Electrons at fillings 2/9, 4/11 and 4/7 of the lowest Landau level, in an inversion layer

Spin-polarized electrons on the infinite plane are confined to the lowest Landau level, with ν particles per flux quantum. Lengths are in magnetic lengths ℓ, and energies in e²/ℓ. The Coulomb law is averaged over a frozen Fang–Howard profile of density ∝ z² exp(−z). The pair potential v(r) has the transform v̂(k) = (2π/k)(8 + 9k + 3k²)/(8(1 + k)³). We bound ε, the least interaction energy per particle less the uniform mean field, in this projected model.

Bounds are rounded outwards: lower ones and their terms down, and upper ones (the trial states' energies) up. Gaps and percentages come from the printed numbers.

The guiding centres Rⱼ have a structure factor s = ⟨|Σⱼ exp(ik·Rⱼ)|²⟩/N ≥ 0, averaged over angles and without the mean density's peak. Write x = k² and [f] = ∫s f exp(−x/2) dx. A particle has on average aₘ = 2ν − 2(−1)ᵐ + [Lₘ] ≥ 0 partners of relative angular momentum m, with Laguerre's Lₘ(x). The statistics make aₘ = 0 for even m. Pairs of holes can't be negative in number either, so aₘ ≥ 8 − 4/ν for odd m. With U = v̂/(4π), ε = ε₀ + [U]/2, where ε₀ = −½∫U exp(−x/2) dx = −0.28816, rounded down. Since s ≥ 0, any W ≤ U has [W] ≤ [U]. A certificate is a W whose moment the constraints bound from below. Interval arithmetic proves each inequality for all x > 0.

Those are the pair constraints. For three-fermion operators O, ⟨O†O + OO†⟩ ≥ 0 gives matrix conditions on the same unknowns. T2 is for a pair with odd m and a hole with angular momentum j about it, up to some m + j. Its diagonal is aₘ/4 + [ψ] ≥ 1, where ψ = 2(i!/(i + l)!) xˡ Lᵢ⁽ˡ⁾(x)² exp(−x/2), i = min(m, j) and l = |m − j|. T1 is for three particles, up to some total angular momentum, and starts with 3a₁ + a₃ ≥ 16 − 16/(3ν).

ν = 2/9.
W = 0.1452L₀ + 0.0456L₁ + 0.0146L₂ + 0.0042L₃ = 0.2096 − 0.0874x + 0.0272x²/2 − 0.0042x³/6 ≤ U

x | 0.5 | 1 | 1.9 | 4 | 7.7 | 10 | 15
U | 0.2819 | 0.1562 | 0.0880 | 0.0440 | 0.0235 | 0.0182 | 0.0123
W | 0.1692 | 0.1351 | 0.0878 | 0.0328 | 0.0234 | −0.0044 | −0.4039

So [W] = 0.22 − 0.4192ν + 0.0456a₁ + 0.0042a₃, and ε ≥ −0.28816 + 0.06342 = −0.22474.

ν = 4/11. Use T2 for m = 1 and j = 2, with ψ = x(2 − x)² exp(−x/2). The optimum with pair constraints alone violates it, with a₁/4 + [ψ] = 0.971.
W = 0.1227L₀ + 0.03315L₁ + 0.0068L₂ + 0.0009L₃ + 0.005ψ = 0.16355 − 0.04945x + 0.0095x²/2 − 0.0009x³/6 + 0.005ψ ≤ U

x | 0.5 | 1 | 2.6 | 4 | 7.1 | 10.9 | 15
U | 0.2819 | 0.1562 | 0.0659 | 0.0440 | 0.0254 | 0.0167 | 0.0123
W | 0.1444 | 0.1217 | 0.0657 | 0.0430 | 0.0247 | 0.0132 | −0.0087

So [W] ≥ 0.07815 + 0.0292a₁ + 0.005(a₁/4 + [ψ] − 1) + 0.0009(3a₁ + a₃ − 4/3), and ε ≥ −0.28816 + 0.03907 = −0.24909.

ν = 4/7.
W = 0.12106L₀ + 0.03089L₁ + 0.00862L₂ + 0.00264L₃ = 0.16321 − 0.05605x + 0.01654x²/2 − 0.00264x³/6 ≤ U

x | 0.5 | 1 | 2 | 2.9 | 4 | 6.4 | 10 | 15
U | 0.2819 | 0.1562 | 0.0839 | 0.0595 | 0.0440 | 0.0281 | 0.0182 | 0.0123
W | 0.1372 | 0.1150 | 0.0807 | 0.0595 | 0.0432 | 0.0279 | −0.0103 | −0.3018

So [W] ≥ 0.04634 + 0.02297(a₁ − 1) + 0.00264(3a₁ + a₃ − 20/3), and ε ≥ −0.28816 + 0.02317 = −0.26499.

Upper bounds come from Hartree–Fock states. Uniform occupation gives νε₀, and each density wave adds its direct energy less its exchange.

State | ν = 2/9 | ν = 4/11 | ν = 4/7
uniform occupation | −0.0640 | −0.1047 | −0.1646
stripes | −0.1858 (period 5.2) | −0.2132 (period 4.5) | −0.2388 (period 4.4)
triangular Wigner crystal | −0.2095 | −0.2278 | −0.2467 (of holes)
triangular crystal of 2-particle bubbles | −0.1742 | −0.2152 | −0.2415 (of holes)

Optimized lower bounds follow, first from the pair constraints up to a given m, and last with one group of them left out.

Constraints | ν = 2/9 | ν = 4/11 | ν = 4/7 | Time
s ≥ 0 alone | −0.2882 | −0.2882 | −0.2882 | –
m ≤ 1 | −0.2364 | −0.2531 | −0.2668 | 0.03 s
m ≤ 3 | −0.2247 | −0.2501 | −0.2662 | 0.04 s
m ≤ 5 | −0.2221 | −0.2496 | −0.2656 | 0.05 s
m ≤ 7 | −0.2218 | −0.2496 | −0.2656 | 0.07 s
m ≤ 11 | −0.2217 | −0.2492 | −0.2654 | 0.08 s
m ≤ 15 | −0.2216 | −0.2492 | −0.2654 | 0.09 s
m ≤ 19 | −0.2215 | −0.2491 | −0.2654 | 0.1 s
pairs and T1 to 15 | −0.2215 | −0.2487 | −0.2644 | 0.2 s
pairs and T2 to 4 | −0.2215 | −0.2490 | −0.2653 | 0.1 s
pairs and T2 to 10 | −0.2212 | −0.2459 | −0.2608 | 0.4 s
pairs and T1 to 15 and T2 to 16 | −0.2200 | −0.2452 | −0.2602 | 1.5 s
m ≤ 19 without the statistics' zeros | −0.2217 | −0.2499 | −0.2659 | –
m ≤ 19 without aₘ ≥ 0 | −0.2517 | −0.2583 | −0.2654 | –
m ≤ 19 without hole pairs | – | – | −0.2681 | –

With gaps relative to the best trial state's gain over uniform occupation:
At ν = 2/9, −0.2200 ≤ ε ≤ −0.2095 (7.2%); T1 and T2 close 13% of the gap that pairs leave.
At ν = 4/11, −0.2452 ≤ ε ≤ −0.2278 (14%); T1 and T2 close 18% of the gap that pairs leave.
At ν = 4/7, −0.2602 ≤ ε ≤ −0.2467 (16%); T1 and T2 close 28% of the gap that pairs leave.

The first amplitudes at the relaxations' optima are uncertified, and 0 means under 0.0005.

m | 1 | 3 | 5 | 7
pseudopotential Vₘ | 0.334 | 0.239 | 0.197 | 0.172
ν = 2/9: aₘ with pair constraints | 0 | 0 | 0 | 3.39
with T1 and T2 | 0 | 0 | 1.18 | 0.82
in the best trial state | 0.03 | 0.31 | 1.03 | 1.64
ν = 4/11: aₘ with pair constraints | 0 | 1.10 | 4.73 | 0.67
with T1 and T2 | 0 | 2.18 | 2.12 | 0.95
in the best trial state | 0.41 | 1.70 | 2.13 | 1.38
ν = 4/7: aₘ with pair constraints | 1.00 | 3.17 | 3.74 | 1.00
with T1 and T2 | 1.19 | 3.26 | 2.40 | 1.70
in the best trial state | 1.56 | 2.66 | 2.56 | 1.95